From DG towards DQG, one inequality at a time: NaNC, (4e, 6o)

The model geometry is linear, with these bond lengths in Å: Na–N 2.10; C–N 1.18. H is the Coulomb Hamiltonian of 4 electrons in the 6 natural orbitals of a ¹A₁ CASSCF/def2-SVP solution, with 10 inner orbitals (8 a₁, 1 b₁, 1 b₂) kept full. This finite model is defined by its integrals in double precision, and its lower bounds say nothing about the continuum.

Orbitals (C2v labels; main atomic weights; outer means beyond the valence shells):
1 (b₁), 2 (b₂): π(C–N); N 2p 63%, C 2p 35%
3 (b₁), 4 (b₂): π*(C–N); C 2p 62%, N 2p 36%
5 (b₁), 6 (b₂): outer π

The determinant Φ with occupations |220000⟩ lies at −254.0460 hartree. E is H's lowest singlet eigenvalue, in millihartree (mEh) from there, and −E will be called the correlation energy. Starting from the DG lower bound, how much does each short violated inequality of type Q buy?

Energy bounds are rounded outwards (lower ones down, upper ones up). The gaps and percentages that follow come from the printed numbers.

⟨H⟩ is linear in the one- and two-electron density matrices (the moments), so its minimum under conditions that every state obeys is a lower bound, here certified in interval arithmetic. The minimizing moments are called the optimum. With annihilators a, occupations n = a†a and their total N, ⟨B†B⟩ ≥ 0 for any linear combination B of monomials aa (D), a†a† (Q) or a†a (G). The moments are spin-invariant, and obey the sum rules ⟨X(N − 4)⟩ = ⟨XS_z⟩ = 0 for X = 1 or a†a.

Full CI (57 ¹A₁ functions) gives a state Ψ with the leading weights |220000⟩ 0.944, |111100⟩ 0.021, |022000⟩ 0.014, |200200⟩ 0.014, |110011⟩ 0.0028, |020020⟩ 0.0013 and occupations 1.943, 1.943, 0.051, 0.051, 0.006, 0.006. Ψ proves E ≤ −81.971 and is numerically exact, so a lower bound's gap to that is its own slack. DG gives E ≥ −85.610, a gap of 4.4% of the correlation energy, and DQG gives E ≥ −84.755 (3.4%, in 0.05 s). Each step below finds a few monomials that expose a violation in the last optimum, imposes the condition on all their combinations (a small block of its matrix), and minimizes again. Progress is given as a share of the way from DG to DQG. Moments are uncertified, and those of the DG optimum include the occupations 1.938, 1.938, 0.056, 0.056, 0.006, 0.006.

Step 1. The optimum violates Q on orbitals 1, 2 [π(C–N)] and 3 [π*(C–N)]. Take B₁ = a†₃↑a†₃↓, B₂ = a†₁↑a†₁↓ and B₃ = a†₂↑a†₂↓.
rounded mean of | Ψ | DG
B₁†B₁ = (1−n₃↑)(1−n₃↓) = 1 − n₃↑ − n₃↓ + n₃↑n₃↓ | 0.9637 | 0.9634
B₂†B₂ = (1−n₁↑)(1−n₁↓) = 1 − n₁↑ − n₁↓ + n₁↑n₁↓ | 0.0167 | 0.0178
B₃†B₃ = (1−n₂↑)(1−n₂↓) = 1 − n₂↑ − n₂↓ + n₂↑n₂↓ | 0.0167 | 0.0178
B₁†B₂ = a₃↓a₃↑a†₁↑a†₁↓ = a†₁↑a†₁↓a₃↓a₃↑ | −0.1177 | −0.1292
B₁†B₃ = a₃↓a₃↑a†₂↑a†₂↓ = a†₂↑a†₂↓a₃↓a₃↑ | −0.0151 | −0.0357
B₂†B₃ = a₁↓a₁↑a†₂↑a†₂↓ = a†₂↑a†₂↓a₁↓a₁↑ | 0.0038 | −0.0012
For B = B₁ + 6B₂ + 2B₃, the last column gives ⟨B†B⟩ = 0.9634 + 36×0.0178 + 4×0.0178 − 12×0.1292 − 4×0.0357 − 24×0.0012 = −0.0466, against 0.2501 in Ψ. Then E ≥ −85.569, up by 0.041, and 4.8% of the way.

Step 2. The optimum violates Q on orbitals 2 [π(C–N)], 4 [π*(C–N)] and 6 [outer π]. Take B₁ = a†₆↑a†₆↓, B₂ = a†₄↑a†₄↓ and B₃ = a†₂↑a†₂↓.
rounded mean of | Ψ | after step 1
B₁†B₁ = (1−n₆↑)(1−n₆↓) = 1 − n₆↑ − n₆↓ + n₆↑n₆↓ | 0.9956 | 0.9957
B₂†B₂ = (1−n₄↑)(1−n₄↓) = 1 − n₄↑ − n₄↓ + n₄↑n₄↓ | 0.9637 | 0.9629
B₃†B₃ = (1−n₂↑)(1−n₂↓) = 1 − n₂↑ − n₂↓ + n₂↑n₂↓ | 0.0167 | 0.0181
B₁†B₂ = a₆↓a₆↑a†₄↑a†₄↓ = a†₄↑a†₄↓a₆↓a₆↑ | 0.0044 | 0.0061
B₁†B₃ = a₆↓a₆↑a†₂↑a†₂↓ = a†₂↑a†₂↓a₆↓a₆↑ | −0.0356 | −0.0429
B₂†B₃ = a₄↓a₄↑a†₂↑a†₂↓ = a†₂↑a†₂↓a₄↓a₄↑ | −0.1177 | −0.1279
For B = B₁ + 3B₂ + 21B₃, the last column gives ⟨B†B⟩ = 0.9957 + 9×0.9629 + 441×0.0181 + 6×0.0061 − 42×0.0429 − 126×0.1279 = −0.2367, against 0.7346 in Ψ. Then E ≥ −85.550, up by 0.019, and 7.0% of the way.

Step 3. The optimum violates Q on orbitals 1 [π(C–N)], 3 [π*(C–N)] and 5 [outer π]. Take B₁ = a†₅↑a†₅↓, B₂ = a†₃↑a†₃↓ and B₃ = a†₁↑a†₁↓.
rounded mean of | Ψ | after step 2
B₁†B₁ = (1−n₅↑)(1−n₅↓) = 1 − n₅↑ − n₅↓ + n₅↑n₅↓ | 0.99558 | 0.99563
B₂†B₂ = (1−n₃↑)(1−n₃↓) = 1 − n₃↑ − n₃↓ + n₃↑n₃↓ | 0.96374 | 0.96303
B₃†B₃ = (1−n₁↑)(1−n₁↓) = 1 − n₁↑ − n₁↓ + n₁↑n₁↓ | 0.01668 | 0.01892
B₁†B₂ = a₅↓a₅↑a†₃↑a†₃↓ = a†₃↑a†₃↓a₅↓a₅↑ | 0.00438 | 0.00615
B₁†B₃ = a₅↓a₅↑a†₁↑a†₁↓ = a†₁↑a†₁↓a₅↓a₅↑ | −0.03560 | −0.04346
B₂†B₃ = a₃↓a₃↑a†₁↑a†₁↓ = a†₁↑a†₁↓a₃↓a₃↑ | −0.11769 | −0.12878
For B = B₁ + 3B₂ + 22B₃, the last column gives ⟨B†B⟩ = 0.99563 + 9×0.96303 + 484×0.01892 + 6×0.00615 − 44×0.04346 − 132×0.12878 = −0.05412, against 0.66716 in Ψ. Then E ≥ −85.548, up by 0.002, and 7.3% of the way.

Step 4. The optimum violates Q on orbitals 1, 2 [π(C–N)] and 4 [π*(C–N)]. Take B₁ = a†₄↑a†₄↓, B₂ = a†₂↑a†₂↓ and B₃ = a†₁↑a†₁↓.
rounded mean of | Ψ | after step 3
B₁†B₁ = (1−n₄↑)(1−n₄↓) = 1 − n₄↑ − n₄↓ + n₄↑n₄↓ | 0.963745 | 0.963012
B₂†B₂ = (1−n₂↑)(1−n₂↓) = 1 − n₂↑ − n₂↓ + n₂↑n₂↓ | 0.016679 | 0.019150
B₃†B₃ = (1−n₁↑)(1−n₁↓) = 1 − n₁↑ − n₁↓ + n₁↑n₁↓ | 0.016679 | 0.019131
B₁†B₂ = a₄↓a₄↑a†₂↑a†₂↓ = a†₂↑a†₂↓a₄↓a₄↑ | −0.117686 | −0.129302
B₁†B₃ = a₄↓a₄↑a†₁↑a†₁↓ = a†₁↑a†₁↓a₄↓a₄↑ | −0.015073 | −0.029919
B₂†B₃ = a₂↓a₂↑a†₁↑a†₁↓ = a†₁↑a†₁↓a₂↓a₂↑ | 0.003798 | −0.001773
For B = B₁ + 7B₂ + 2B₃, the last column gives ⟨B†B⟩ = 0.963012 + 49×0.019150 + 4×0.019131 − 14×0.129302 − 4×0.029919 − 28×0.001773 = −0.001662, against 0.246180 in Ψ. Then E ≥ −85.548, with no visible gain.

At step 4, withdrawing the block of step 1, 2, 3 or 4 would cost under 0.001, 0.002, 0.002 or under 0.001 mEh. After step 4 the search finds nothing more to add. After step 4, the whole matrix still has an eigenvalue of −0.012 in Q.